A moment bootstrap for the t–J model on the square lattice with flux π at n = 2/3

Spin-½ electrons move on an infinite two-dimensional lattice with sites A and B in each cell, and the operators c are projected so that no site is doubly occupied. Each cell's bonds, with the far end's cell offset in brackets, are of two types:
  α: A–B, B–A(1,0), with t = 1
  β: A–A(0,1), with t = 1; B–B(0,1), with t = −1
Each site has four bonds.

  H = Σ_bonds [−t T_ij + J(S_i·S_j − (1/4) n_i n_j)],

with T_ij = Σ_σ (c†_iσ c_jσ + h.c.), n_i = n_i↑ + n_i↓ and S_i the spin at i. Here J = 0.2. There are n = 2/3 electrons per site, or 4/3 per cell, and e is the ground-state energy per site. Which families of operators raise the lower bound on e most?

Bounds on e are rounded outwards (lower ones down, upper ones up). Gaps and percentages come from the rounded bounds.

For any operators O_a, the matrix ⟨O_a† O_b⟩ is positive semidefinite. The expectation values (moments) of a ground state averaged over the symmetries of H obey this. So the least energy of all symmetric moments that do, and that have the given density, is a lower bound, which a sum of squares certifies. Symmetries may change signs of c, so within a type a hopping on a bond of opposite t counts with a minus sign. Sites are named by position, so B10 is site B of cell (1,0). The equation of motion
  [c↑(A11), H] = −[c↑(B01) + c↑(A10) + c↑(B11) + c↑(A12)] − 0.05 [n(B01) + n(A10) + n(B11) + n(A12)] c↑(A11) + 0.1([S(B01) + S(A10) + S(B11) + S(A12)]·σ c(A11))↑ + 0.5 n(A11) [c↑(B01) + c↑(A10) + c↑(B11) + c↑(A12)] − (S(A11)·σ [c(B01) + c(A10) + c(B11) + c(A12)])↑
suggests which O to try, with σ the Pauli matrices.

Positive density matrices on single bonds, kept throughout, give e ≥ −1.4667. At that optimum the amplitudes g = ⟨c†_i↑ c_j↑⟩ around a site have Σg² = 4 × 0.1667² ≈ 0.111, within Pauli's limit ⟨n↑⟩(1 − ⟨n↑⟩) = 0.333 × 0.667 ≈ 0.222. Operators are taken from windows: those of radius 0 to 3, counted in bonds, around the site A00 hold 1, 5, 13 and 25 sites. Taking as O every c_i and c†_i in the largest window gives −1.4258. That optimum has Σg² = 4 × 0.161² ≈ 0.104. The site is empty, spin up or spin down with probabilities 0.333, 0.3335 and 0.3335, and Cauchy–Schwarz limits Σg² to 0.333 × 0.3335 ≈ 0.111. With windows of radius 0, 1, 2 and 3 this bound is −1.4667, −1.4667, −1.4375 and −1.4258.

Upper bounds come from trial states. Uncorrelated sites, filled at random, have energy −2/45. A Fermi sea with one fixed spin direction on each site (a net spin of 0.33 per site) gives e ≤ −0.7483. Separate strips holding 7/8 of the bonds, in matrix-product states of bond dimension 120, give e ≤ −0.8116. A gap is the distance from a lower bound to −0.8116, relative to the energy −2/45 + 0.8116 ≈ 0.7672 gained over the uncorrelated sites.

Each round now tries every remaining family and keeps the best. One-site operators fill the window of radius 3, and the others that of radius 2, which has 16 bonds. Here a pair i, j is a bond; l is two bonds from i; ñ_i = n_i − 2/3. Adjoints and all spin components are included. The 5-site ρ is the density matrix of the sites A00 B00 A01 B01 A02. A ground state also has ⟨[H, O]⟩ = 0, which is tried for number-conserving O of low degree whose equation needs no new moments. Trials above a size limit were skipped. Each entry is the rise of the rounded lower bound, in percent of the distance 0.6142 from −1.4258 to the upper bound, and 0 stands for anything under 0.05.
family | new moments at first | round 1 | round 2 | round 3 | round 4
{n_i, S_i, c†_i c_j} | 186 | 47.0 | 0.7 | 0.1 | 0
c_i c_j | 44 | 0 | 1.5 | 0 | 0
ñ_i c_j | 113 | 39.5 | 3.0 | kept | kept
S_i c_j | 168 | 71.8 | kept | kept | kept
ñ_i c_l | 232 | 0 | 0.3 | 0.4 | not tried
S_i c_l | 372 | 0 | 1.0 | 1.1 | kept
S_i S_l | 136 | 0 | 0 | 0 | 0
5-site ρ | 464 | 52.1 | 0.9 | 0.2 | 0.1
⟨[H, O]⟩ = 0 | 0 | no equations | no equations | 0 | 0
Once S_i c_j is in, the gain from c_i c_j grows from 0% to 1.5%. Once S_i c_j is in, the gain from S_i c_l grows from 0% to 1.0%. Most of what 5-site ρ offered in round 1 is also supplied by S_i c_j. Most of what {n_i, S_i, c†_i c_j} offered in round 1 is also supplied by S_i c_j.

In the ladder each row adds to those above it. The last columns are some uncertified means at one optimum. Sums and limits use their unrounded values.
added | moments | largest matrix | seconds for this solve alone | lower bound | gap | T_ij on α | S_i·S_j on α | T_ij on β | S_i·S_j on β | n_i n_j on β | Σg² | its Cauchy–Schwarz limit
bonds only | 7 | 2 | <0.1 | −1.4667 | 85% | 0.667 | −0.250 | 0.667 | −0.250 | 0.333 | 0.111 | 0.111
c_i | 26 | 25 | <0.1 | −1.4258 | 80% | 0.644 | −0.259 | 0.644 | −0.259 | 0.345 | 0.104 | 0.111
S_i c_j | 194 | 57 | 0.1 | −0.9849 | 23% | 0.459 | −0.083 | 0.459 | −0.083 | 0.333 | 0.053 | 0.111
ñ_i c_j | 395 | 89 | 0.3 | −0.9664 | 20% | 0.448 | −0.079 | 0.448 | −0.079 | 0.397 | 0.050 | 0.111
S_i c_l | 1131 | 141 | 3 | −0.9594 | 19% | 0.445 | −0.073 | 0.445 | −0.073 | 0.398 | 0.050 | 0.111
5-site ρ | 1475 | 141 | 4 | −0.9586 | 19% | 0.445 | −0.074 | 0.444 | −0.074 | 0.400 | 0.049 | 0.111
A spin with four neighbours has Σ_j S_i·S_j ≥ −1.5. In the row 'c_i', a site holds a spin with probability 0.667, which allows −1.001, yet the sum is −1.034. The later rows respect this to 0.01.

From the bound −0.9586 after round 4, leaving out c_i costs 0.1331; S_i c_j costs 0.1170; ñ_i c_j costs 0.0135; S_i c_l costs 0.0068; 5-site ρ costs 0.0008.

The gap 0.1470 of the best bound splits among the terms of H by the difference of their uncertified means (each T as on the first bond of its type):
term | coefficient per site | mean in the bound | in the best trial state | part of the gap
T_ij on α bonds | −1 | 0.4451 | 0.3296 | 0.116
S_i·S_j on α bonds | 0.2 | −0.0736 | −0.0368 | 0.007
n_i n_j on α bonds | −0.05 | 0.3996 | 0.4120 | −0.001
T_ij on β bonds | −1 | 0.4440 | 0.4289 | 0.015
S_i·S_j on β bonds | 0.2 | −0.0738 | −0.0255 | 0.010
n_i n_j on β bonds | −0.05 | 0.4004 | 0.4032 | −0.0001

Result: −0.9586 ≤ e ≤ −0.8116, a gap of 19%. The best mean-field energy found, −0.7483, is too high by 0.0633 to 0.2103.